Eleven impenetrable particles of unequal masses

Point particles of masses 4, 6, 6, 1, 6, 6, 4, 1, 4, 1 and 6 keep that order in a hard box of length 1. H = −Σ(1/mᵢ)∂ᵢ², and ψ vanishes at every contact, so this is a billiard in an 11-simplex. Bound its ground energy E, in units of π².

Bounds are rounded outwards (lower ones down, upper ones up). Percentages come from the printed bounds.

Equal masses m are free fermions with E = 506/m, and adding mass lowers E, so 253/3 ≤ E ≤ 506.

Let s₀, …, s₁₁ be the gaps. Their product φ is positive, and its local energy Hφ/φ, whose minimum is a lower bound (Barta), is 1/(2s₀s₁) + 1/(3s₁s₂) + 1/(3s₂s₃) + 2/(s₃s₄) + 1/(3s₄s₅) + 1/(3s₅s₆) + 1/(2s₆s₇) + 2/(s₇s₈) + 1/(2s₈s₉) + 2/(s₉s₁₀) + 1/(3s₁₀s₁₁). Apply AM–GM with the weights (5, 3, 2, 8, 2, 4, 3, 8, 2, 8, 4)/49. The resulting monomial is least at s = (5, 8, 5, 10, 10, 6, 7, 11, 10, 10, 12, 4)/98, so π²E ≥ 8×49³/(4⁴·5¹⁰·6⁶·7⁷·8³⁴·10⁴⁰·11¹¹·12¹⁹·18³·20⁵·24⁸)^(1/49), or E ≥ 110.0.

Dropping the kinetic energy of every (k + 1)-th particle turns it into a wall that may stand anywhere. A block between walls costs e/length², and by Hölder the blocks together cost at least (Σ∛e)³. Unequal blocks are triangles and tetrahedra, certified by finite elements. Their e and all cube roots are rounded down.

k | frozen particles | blocks' masses and e | cost
1 | 1, 3, 5, 7, 9, 11 | (6) 1/6; (1) 1; (6) 1/6; (1) 1; (1) 1 | (0.550 + 1 + 0.550 + 1 + 1)³ ≥ 68.92
1 | 2, 4, 6, 8, 10 | (4) 1/4; (6) 1/6; (6) 1/6; (4) 1/4; (4) 1/4; (6) 1/6 | (0.629 + 0.550 + 0.550 + 0.629 + 0.629 + 0.550)³ ≥ 44.24
2 | 1, 4, 7, 10 | (6, 6) 5/6; (6, 6) 5/6; (1, 4) 2.812; (6) 1/6 | (0.941 + 0.941 + 1.411 + 0.550)³ ≥ 56.75
2 | 2, 5, 8, 11 | (4) 1/4; (6, 1) 2.475; (6, 4) 1.031; (4, 1) 2.812 | (0.629 + 1.352 + 1.010 + 1.411)³ ≥ 85.30
2 | 3, 6, 9 | (4, 6) 1.031; (1, 6) 2.475; (4, 1) 2.812; (1, 6) 2.475 | (1.010 + 1.352 + 1.411 + 1.352)³ ≥ 134.6
3 | 1, 5, 9 | (6, 6, 1) 5.220; (6, 4, 1) 5.678; (1, 6) 2.475 | (1.734 + 1.784 + 1.352)³ ≥ 115.5
3 | 2, 6, 10 | (4) 1/4; (6, 1, 6) 4.941; (4, 1, 4) 6.027; (6) 1/6 | (0.629 + 1.703 + 1.819 + 0.550)³ ≥ 103.8
3 | 3, 7, 11 | (4, 6) 1.031; (1, 6, 6) 5.220; (1, 4, 1) 10.34 | (1.010 + 1.734 + 2.178)³ ≥ 119.2
3 | 4, 8 | (4, 6, 6) 2.713; (6, 6, 4) 2.713; (4, 1, 6) 5.466 | (1.394 + 1.394 + 1.761)³ ≥ 94.13

Each particle moves in k of its k + 1 rows, so E ≥ 68.92 + 44.24 ≥ 113.1, E ≥ (56.75 + 85.30 + 134.6)/2 ≥ 138.3 and E ≥ (115.5 + 103.8 + 119.2 + 94.13)/3 ≥ 144.2. From above, try Πsᵃ, with a power a for each gap.

gap | adjacent Σ1/m | a | Σ(1/m)/(2a − 1) | mean s
s₀ | 1/4 | 1 | 1/4 | 3/47 = 0.064
s₁ | 1/4 + 1/6 = 5/12 | 5/4 | 5/18 | 3.5/47 = 0.074
s₂ | 1/6 + 1/6 = 1/3 | 5/4 | 2/9 | 3.5/47 = 0.074
s₃ | 1/6 + 1 = 7/6 | 7/4 | 7/15 | 4.5/47 = 0.096
s₄ | 1 + 1/6 = 7/6 | 7/4 | 7/15 | 4.5/47 = 0.096
s₅ | 1/6 + 1/6 = 1/3 | 5/4 | 2/9 | 3.5/47 = 0.074
s₆ | 1/6 + 1/4 = 5/12 | 5/4 | 5/18 | 3.5/47 = 0.074
s₇ | 1/4 + 1 = 5/4 | 7/4 | 1/2 | 4.5/47 = 0.096
s₈ | 1 + 1/4 = 5/4 | 7/4 | 1/2 | 4.5/47 = 0.096
s₉ | 1/4 + 1 = 5/4 | 7/4 | 1/2 | 4.5/47 = 0.096
s₁₀ | 1 + 1/6 = 7/6 | 7/4 | 7/15 | 4.5/47 = 0.096
s₁₁ | 1/6 | 1 | 1/6 | 3/47 = 0.064

With Σ(2a + 1) = 47 and the fourth column's sum, Dirichlet's integral gives π²E ≤ 46×45×(259/60)/4. A polynomial factor improves on it:

degree | terms | E ≤ | excess over 144.2 | time
0 | 1 | 226.4 | 57% | 9 ms
1 | 12 | 221.3 | 53% | 10 ms
2 | 78 | 203.2 | 41% | 20 ms
3 | 364 | 197.3 | 37% | 0.4 s

So 144.2 ≤ E ≤ 197.3, where the lower bound is that of k = 3. The last trial state has the mean gaps (0.061, 0.071, 0.067, 0.099, 0.099, 0.068, 0.072, 0.103, 0.103, 0.102, 0.100, 0.055).